A spin-8 Bose gas with collision energies 8, 9, 0, 2, 9, 3, 9, 6, 8: bounds for all particle numbers

N bosons of spin f = 8 share one spatial mode, so each has 17 states. With n_F the number of pairs of total spin F = 0, 2, 4, 6, 8, 10, 12, 14, 16,
H = 8 n₀ + 9 n₂ + 2 n₆ + 9 n₈ + 3 n₁₀ + 9 n₁₂ + 6 n₁₄ + 8 n₁₆.
Bound the ground-state energy E_N for every N, and the energy per pair e = lim 2E_N/N².

Bounds are rounded outwards (lower ones down, upper ones up), and the certificate's constant and x_F terms down. Gaps and percentages come from the printed numbers, and pair fractions are rounded to sum to 1.

The energy per pair is linear in the fractions x_F of pairs with each F, and any condensate bounds it from above. In one Zeeman state the x_F are squared Clebsch–Gordan coefficients, and the energies are about 8 for |8⟩, 7.032 for |7⟩, 7.847 for |6⟩, 6.409 for |5⟩, 7.302 for |4⟩, 6.237 for |3⟩, 5.594 for |2⟩, 6.346 for |1⟩ and 6.410 for |0⟩. The lowest has x = (0, 0, 630/4199, 756/7429, 2772/28405, 2288/22287, 25025/215441, 2002/13547, 88088/310155). Among all superpositions of two Zeeman states, the following have the two lowest interior minima. The state √p |5⟩ + √(1 − p) |−2⟩ has at most 6.4089 p² + 5.5941 (1 − p)² + 7.7618 p(1 − p), which is at most 4.903 at p = 0.404. The state √p |8⟩ + √(1 − p) |−7⟩ has at most 8 p² + (218/31) (1 − p)² + 6.1031 p(1 − p), which is at most 5.258 at p = 0.446. Varying all 17 amplitudes gives e ≤ 4.752, with x ≈ (<10⁻⁴, 0.0003, 0.1690, 0.0568, 0.0475, 0.2316, 0.0779, 0.2614, 0.1555).

For k = 1, …, 16, the rank-k multipole's square, N + 2 Σ R_k(F) n_F with the 6j symbol R_k(F) = 17{8 8 F; 8 8 k}, isn't negative. So G_k = Σ R_k(F) x_F ≥ −1/(N − 1), which tends to 0. Minimizing over the x_F under such conditions bounds e from below. Start from e ≥ 0 at x₄ = 1, and each time impose the violated one that gains most. Only the closest runners-up are named, and bounds come from the unrounded minima.
1. G₁ = (−72 x₀ − 69 x₂ − 62 x₄ − 51 x₆ − 36 x₈ − 17 x₁₀ + 6 x₁₂ + 33 x₁₄ + 64 x₁₆)/72 is −31/36 there. Imposing G₁ ≥ 0 gives e ≥ 3.915, at x₄ = 33/95 and x₁₄ = 62/95. In its place, G₆ (which was −0.42) would give 2.377, G₃ (which was −0.29) would give 1.218 and G₁₁ (which was −0.37) would give 1.063.
2. G₁₄ ≈ x₀ − 0.182 x₂ − 0.2851 x₄ + 0.3483 x₆ + 0.2886 x₈ + 0.0667 x₁₀ + 0.0055 x₁₂ + 0.0001 x₁₄ + 5×10⁻⁷ x₁₆ is −0.099 there. Imposing G₁₄ ≥ 0 gives e ≥ 3.987, at x₄ ≈ 0.107, x₁₀ ≈ 0.457 and x₁₄ ≈ 0.436. In its place, G₁₁ (which was −0.12) would give 3.957, G₁₃ (which was −0.032) would give 3.936 and G₃ (which was −0.40) would give 3.932.
3. G₉ = (−17480 x₀ + 5175 x₂ + 690 x₄ − 3915 x₆ + 5084 x₈ − 5309 x₁₀ + 5110 x₁₂ + 2761 x₁₄ + 64 x₁₆)/17480 is −0.066 there. Imposing G₉ ≥ 0 gives e ≥ 4.056, at x₄ ≈ 0.152, x₆ ≈ 0.079, x₁₀ ≈ 0.238 and x₁₄ ≈ 0.531. In its place, G₅ (which was −0.084) would give 4.034.
4. G₄ = (8892 x₀ + 5421 x₂ − 217 x₄ − 3759 x₆ − 2466 x₈ + 1885 x₁₀ + 3081 x₁₂ − 2535 x₁₄ + 2704 x₁₆)/8892 is −0.138 there. Imposing G₄ ≥ 0 gives e ≥ 4.488, at x₄ ≈ 0.259, x₆ ≈ 0.211, x₁₂ ≈ 0.060, x₁₄ ≈ 0.116 and x₁₆ ≈ 0.354. In its place, G₃ (which was −0.20) would give 4.199.
5. G₁₃ ≈ −x₀ + 0.3969 x₂ − 0.095 x₄ − 0.202 x₆ + 0.354 x₈ + 0.202 x₁₀ + 0.0282 x₁₂ + 0.001 x₁₄ + 5×10⁻⁶ x₁₆ is −0.065 there. Imposing G₁₃ ≥ 0 gives e ≥ 4.589, at x₄ ≈ 0.1795, x₆ ≈ 0.1108, x₁₀ ≈ 0.1793, x₁₂ ≈ 0.1050, x₁₄ ≈ 0.2588 and x₁₆ ≈ 0.1666. In its place, G₆ (which was −0.076) would give 4.567.
6. G₆ = (136344 x₀ + 33787 x₂ − 57638 x₄ − 14231 x₆ + 48156 x₈ − 12701 x₁₀ − 29146 x₁₂ + 47489 x₁₄ + 10816 x₁₆)/136344 is −0.0232 there. Imposing G₆ ≥ 0 gives e ≥ 4.617, at x₀ ≈ 0.0083, x₄ ≈ 0.1779, x₆ ≈ 0.0834, x₁₀ ≈ 0.1920, x₁₂ ≈ 0.1031, x₁₄ ≈ 0.3013 and x₁₆ ≈ 0.1340. In its place, G₃ (which was −0.028) would give 4.602.
7. G₃ = (−1596 x₀ − 1211 x₂ − 469 x₄ + 301 x₆ + 714 x₈ + 505 x₁₀ − 231 x₁₂ − 735 x₁₄ + 784 x₁₆)/1596 is −0.072 there. Imposing G₃ ≥ 0 gives e ≥ 4.648, at x₀ ≈ 0.008, x₄ ≈ 0.211, x₆ ≈ 0.088, x₈ ≈ 0.039, x₁₀ ≈ 0.149, x₁₂ ≈ 0.049, x₁₄ ≈ 0.240 and x₁₆ ≈ 0.216.
8. G₁₁ = (−78660 x₀ + 38985 x₂ − 29325 x₄ + 25845 x₆ − 25074 x₈ + 19861 x₁₀ + 17561 x₁₂ + 1721 x₁₄ + 16 x₁₆)/78660 is −0.016 there. Imposing G₁₁ ≥ 0 gives e ≥ 4.655, at x₀ ≈ 0.004, x₄ ≈ 0.196, x₆ ≈ 0.081, x₈ ≈ 0.039, x₁₀ ≈ 0.178, x₁₂ ≈ 0.058, x₁₄ ≈ 0.249 and x₁₆ ≈ 0.195.
All 16 now hold. As Σ x_F = 1,
8 x₀ + 9 x₂ + 2 x₆ + 9 x₈ + 3 x₁₀ + 9 x₁₂ + 6 x₁₄ + 8 x₁₆ ≥ 4.6553 + 1.245 G₁ + 7.87 G₁₄ + 10.2 G₉ + 5.279 G₄ + 2.871 G₆ + 0.7471 G₃ + 0.4853 G₁₁ + 0.3471 x₂,
so for every N, 4.6553 N(N − 1) − 28.6974 N ≤ 2E_N ≤ 4.752 N(N − 1). This certificate is rounded.

Unrounded, the best condensate has, for k ≤ 8, G₁ ≈ 0, G₂ ≈ 0.036, G₃ ≈ 1.7×10⁻⁵, G₄ ≈ 0.0077, G₅ ≈ 0.051, G₆ ≈ 0.0046, G₇ ≈ 0.21, G₈ ≈ 0.052. With its energy rounded up to 4.752, the excess of 0.0967 over 4.6553 comes from the certificate's terms (multiplier times value in the unrounded state), led by 5.279·0.00771 for G₄ (42%), 10.2·0.00213 for G₉ (22%), 2.871·0.00462 for G₆ (14%), 0.4853·0.0223 for G₁₁ (11%) and 7.87·0.00115 for G₁₄ (9%). The other 2% is rounding and smaller terms.

Any q of the bosons have at least the q-particle ground energy, so that energy per pair also bounds e. It can be taken for the plain H, or after subtracting the best multiples of the G_k.
q | levels | e ≥, plain | e ≥, with G_k | gap | time
2 | 9 | 0.000 | 4.655 | 6.4% | 3 ms
3 | 41 | 2.450 | 4.655 | 6.4% | 0.3 s
4 | 177 | 2.911 | 4.655 | 6.4% | 0.7 s
Gaps are shares of 958/153 − 4.752, the gain over the mean pair energy. So 4.655 ≤ e ≤ 4.752. With the energy capped at that upper bound, the linear program proves that the optimal condensate has x₀ ≤ 0.009 and a spin per boson, √(72 G₁), of at most 2.17.

At finite N, the bounds on E_N are:
N | ≥ (same certificate) | ≥ (linear program at this N) | ≤ (diagonalization) | ≤ (condensate)
4 | −29.5 | 14.4 | 17.5 | 28.6
5 | −25.2 | 27.8 | 34.1 | 47.6
6 | −16.3 | 45.2 | 54.3 | 71.3
8 | 15.5 | 92.0 | 109.1 | 133.1